Anharmonic zero-point energy of singlet CCl₂

In dimensionless normal coordinates q ∈ ℝ³, without rotational and Coriolis terms, model singlet CCl₂ by H = Σωᵢ(pᵢ² + qᵢ²)/2 + V₃ + V₄ + 0.006Σqᵢ⁶, with pᵢ = −i∂ᵢ. In cm⁻¹, ω₁ = 735 (C–Cl stretch), ω₂ = 710 (C–Cl stretch) and ω₃ = 333 (bend), and

V₃ = −118q₁²q₂ − 22q₁²q₃ − 13q₂³ − 25q₂²q₃ − 6.1q₂q₃² − 7q₃³,
V₄ = 2.7q₁⁴ + 15q₁²q₂² + 8.2q₁²q₂q₃ − 2q₁²q₃² − 0.17q₂⁴ + 0.8q₂²q₃² + 0.25q₃⁴.

These are the leading terms, rounded, of a fit to B3LYP/def2-TZVPP gradients, and the sextic wall is added by hand. Bound the lowest eigenvalue E. All claims are about this model, not about experiment.

Bounds, including any figure marked "at least", are rounded outwards (lower ones down, upper ones up), and the threshold for t is rounded up. Widths and percentages come from the printed numbers.

The wall is needed. Without it, the potential along q = t(0, 1, 0) is 355t² − 13t³ − 0.17t⁴, negative beyond t = 21.4, so a wave packet moved out there has arbitrarily low energy.

The harmonic ground state has energy 889, plus ¾(2.7 − 0.17 + 0.25) + ¼(15 − 2 + 0.8) = 5.535 from V₄ and 0.03375 from the wall. So E ≤ 894.56875. At second order, V₃'s mean slopes lower this by 81.55²/1420 + 34²/666 = 6.419, and its three-quantum states by 1.856 (1.597 from q₁²q₂). The result, 886.294, is no bound.

For polynomials Wᵢ(q), ‖(∂ᵢ + Wᵢ)ψ‖² ≥ 0 says that pᵢ² ≥ ∂ᵢWᵢ − Wᵢ². So E ≥ L if the potential plus Σωᵢ(∂ᵢWᵢ − Wᵢ²)/2 − L is a sum of squares. A semidefinite program finds W and Gram matrices of sizes 13 and 7, which are then made exact and checked. The slack is the distance from L to the best upper bound, 886.49, relative to the 8.08 by which the harmonic state lies above that.

terms in Wᵢ | coefficients | L | slack | time
linear | 7 | 686.5 | 2480% | 100 ms
linear, and qᵢ², qᵢ³ | 12 | 784.1 | 1270% | 100 ms
any quadratic (without qᵢ³) | 17 | 873.4 | 162% | 90 ms
cubic in qᵢ and one other mode | 30 | 884.2 | 28% | 90 ms
any cubic | 33 | 884.3 | 27% | 100 ms

Ritz's method gives E ≤ 888.23 with up to 2 quanta (10 states), 886.50 with up to 4 quanta (35 states) and 886.49 with up to 6 quanta (84 states). Up to 14 quanta change none of these digits.

The last certificate's largest terms are

W₁ ≈ 1.003q₁ − 0.12q₁q₂ − 0.021q₁q₃ + 0.003q₁q₂² − 0.002q₁q₃²
W₂ ≈ 0.999q₂ − 0.083 − 0.04q₁² − 0.025q₂q₃ − 0.018q₂²
W₃ ≈ 0.997q₃ − 0.072 − 0.021q₂² − 0.021q₃² − 0.018q₁²

To first order, −118q₁²q₂ calls for 2·(−118)/2180 = −0.11 as the coefficient of q₁q₂ in W₁; the optimum has −0.12. The dual program is a relaxation: it minimizes the energy over moments of q that obey just these inequalities. The next table gives the fall in L when one Wᵢ alone is kept linear, and uncertified moments for linear W / cubic W / the best Ritz state.

mode | loss | ⟨q⟩ | ⟨q²⟩ | ⟨q⁴⟩
1 (735) | 29 | 0 | 0.617 / 0.508 / 0.506 | 18.70 / 0.49 / 0.77
2 (710) | 66 | 0.049 / 0.115 / 0.114 | 0.691 / 0.518 / 0.516 | 50.28 / 0.66 / 0.80
3 (333) | 13 | 0.042 / 0.104 / 0.103 | 0.714 / 0.516 / 0.516 | 35.29 / 0.80 / 0.80

Of the first row's slack, the second row (one-mode terms) removes 49%, and the fourth (those and pairs of modes) 98.9%. For this model of singlet CCl₂, 884.3 ≤ E ≤ 886.49, a width of 0.25% of E. The harmonic value 889 is too high by at least 2.5, and the second-order one is not excluded. With the wall raised from 0.006, the same methods give [885.0, 886.6] (width 1.6) at 0.018 and [885.88, 886.82] (width 0.94) at 0.06.

Gaps and ratios use the printed bounds unless stated. Intermediate decimals and uncertified values are each rounded from full precision. The final lower bound is the row 'any cubic', and needs its whole certificate, not just the terms printed.